Pairing of 34 active electrons in levels of a periodic 6×6 tight-binding lattice: quasi-spin bounds

Above three frozen levels, the model keeps five levels at ε = 0, 1, 2, 3, 4 (in model units), with room for Ω = 4, 10, 4, 4, 4 time-reversed pairs. All 34 electrons are paired (seniority 0). With p_j pairs in level j, and S₊ = Σ S_j₊ creating a pair in any state,
H = 2 p₂ + 4 p₃ + 6 p₄ + 8 p₅ − G S₊S₋, G = 0.8.
Bound the lowest energy E in this sector.

Bounds are rounded outwards (lower ones down, upper ones up), and the terms that go into them to the safe side. Gaps come from the printed numbers, unless stated otherwise.

The levels are quasi-spins 2, 5, 2, 2, 2, with S_j₊S_j₋ = p_j(Ω_j − p_j + 1). The Fermi sea p = (4, 10, 3, 0, 0) gives E ≤ 32 − 0.8·(4·1 + 10·1 + 3·2) = 16. The total quasi-spin is ≤ 13, so its Casimir gives S₊S₋ ≤ 17·10 = 170 and E ≥ 32 − 0.8·170 = −104. The state φ that attains 170 fills each level to 17/26, and has energy (17/26)·92 − 136 ≤ −75.8.

Pair vibrations (RPA). Close the lowest three levels, with 18 pairs and energy 36. Let b = S_j₋/√Ω_j above and S_j₊/√Ω_j below. Then b†b is at most the number of excitations and [b, b†] ≤ 1, so Bogoliubov's sum of squares for true bosons, if stable, still bounds H from below. Give the bosons the coupling 0.073, and bound the other 0.727 of G by the Casimir. The modes solve
4/z + 10/(z − 2) + 4/(z − 4) + 4/(6 − z) + 4/(8 − z) = 1/0.073.
At z = 4.88 the left side is at most 0.820 + 3.473 + 4.546 + 3.572 + 1.283 < 1/0.073, so this chemical potential is stable, and the roots below that are ≤ 0.21, 2.75 and 4.88. Their shifts from the closed levels give the zero-point energy, and the missing pair counts at the chemical potential, so E ≥ 36 − 4.88 − (0.21 − 0) − (2.75 − 2) − (4.88 − 4) − 0.727·170 ≥ −94.4.

Schur complement. The state φ draws 17 of 26 places without replacement, so its energy variance is (17·9/25)·[504/26 − (92/26)²] ≤ 42.01. Orthogonal to φ the quasi-spin is ≤ 12, so S₊S₋ ≤ 16·9 and H ≥ 32 − 0.8·144 = −83.2. With φ's energy rounded down, the lower root of (−75.85 − E)(−83.2 − E) = 42.01 gives E ≥ −87.0.

Two-level pieces. Write H as a sum of four pieces, each with one step of the spectrum and a share of G, so that E is at least the sum of their minima. With q pairs above level k, a piece is tridiagonal in q, for two quasi-spins that Perron–Frobenius makes maximal.
k | piece | quasi-spins | q | lowest ≥
1 | 2 q − 0.144 S₊S₋ | 2, 11 | 13 to 17 | 3.55
2 | 2 q − 0.24 S₊S₋ | 7, 6 | 3 to 12 | −26.09
3 | 2 q − 0.232 S₊S₋ | 9, 4 | 0 to 8 | −29.88
4 | 2 q − 0.184 S₊S₋ | 11, 2 | 0 to 4 | −26.77
Piece 1 has diagonal (6.704, 8.992, 11.856, 15.296, 19.312) and off-diagonal −0.144·(√504, √720, √672, √408). Shifted by −3.55, its pivots are 3.15, 2.13, 1.29, 0.957, 6.9 > 0.
Piece 4 has diagonal (−18.768, −19.344, −19.184, −18.288, −16.656) and off-diagonal −0.184·(√408, √672, √720, √504). Shifted by 26.77, its pivots are 8.00, 5.70, 3.59, 1.70, 0.078 > 0.
Summing all four, E ≥ −79.19.

Barta. No off-diagonal element of H is positive, so E is at least the least local energy Hψ/ψ of any ψ > 0. With the amplitude Π x_j^p_j on each placement of the 17 pairs, Hψ/ψ = Σ 2ε_j p_j − G[17 + (Σ p_j/x_j)(Σ (Ω_j − p_j) x_j)]. For x = 1, 0.918, 0.838, 0.753, 0.681, the five lowest of the 435 fillings p and the highest are
(4, 10, 3, 0, 0): 32 − 0.8·(17 + 18.474·6.574) ≥ −78.76
(4, 10, 0, 3, 0): 38 − 0.8·(17 + 18.878·6.829) ≥ −78.74
(4, 10, 2, 1, 0): 34 − 0.8·(17 + 18.608·6.659) ≥ −78.73
(4, 1, 4, 4, 4): 74 − 0.8·(17 + 21.049·8.262) ≥ −78.73
(4, 10, 1, 2, 0): 36 − 0.8·(17 + 18.743·6.744) ≥ −78.73
(0, 10, 4, 1, 2): 58 − 0.8·(17 + 19.9314·7.621) ≥ −77.12
So E ≥ −78.76.

The projected BCS state (S₁₊ + 0.91 S₂₊ + 0.83 S₃₊ + 0.75 S₄₊ + 0.68 S₅₊)¹⁷|0⟩/17! has a squared norm of about 12354, the t¹⁷ coefficient of (1 + t)⁴ (1 + 0.8281 t)¹⁰ (1 + 0.6889 t)⁴ (1 + 0.5625 t)⁴ (1 + 0.4624 t)⁴. It has ⟨p⟩ ≈ 2.92, 6.90, 2.59, 2.39, 2.19 and, from unrounded values, Σ 2ε_j⟨p_j⟩ ≤ 56.0696 and ⟨S₊S₋⟩ ≥ 167.4539, so E ≤ 56.0696 − 0.8·167.4539 ≤ −77.893. Barta's least and greatest local energies Hψ/ψ for a converged ψ > 0 (435 components, 20 ms) give −77.895 ≤ E ≤ −77.894, with ⟨p⟩ ≈ 2.92, 6.91, 2.59, 2.39, 2.19. That upper bound is a gain of 93.894 on the sea, of which this projected state misses 0.0011%.

The column G = 0.8 gives the gap from each lower bound above to −77.894, as a share of that gain. The other two use their own gains, and retuned, unrounded bounds.
method | G = 0.2 | G = 0.8 | G = 3.2 | time
Casimir | 200% | 28% | 6.1% | <1 ms
bosons | 103% | 18% | 4.0% | 0.2 s
Schur | 165% | 9.7% | 0.054% | <1 ms
two-level pieces | 32% | 1.4% | 0.072% | 50 ms
Barta | 26% | 0.92% | 0.044% | 80 ms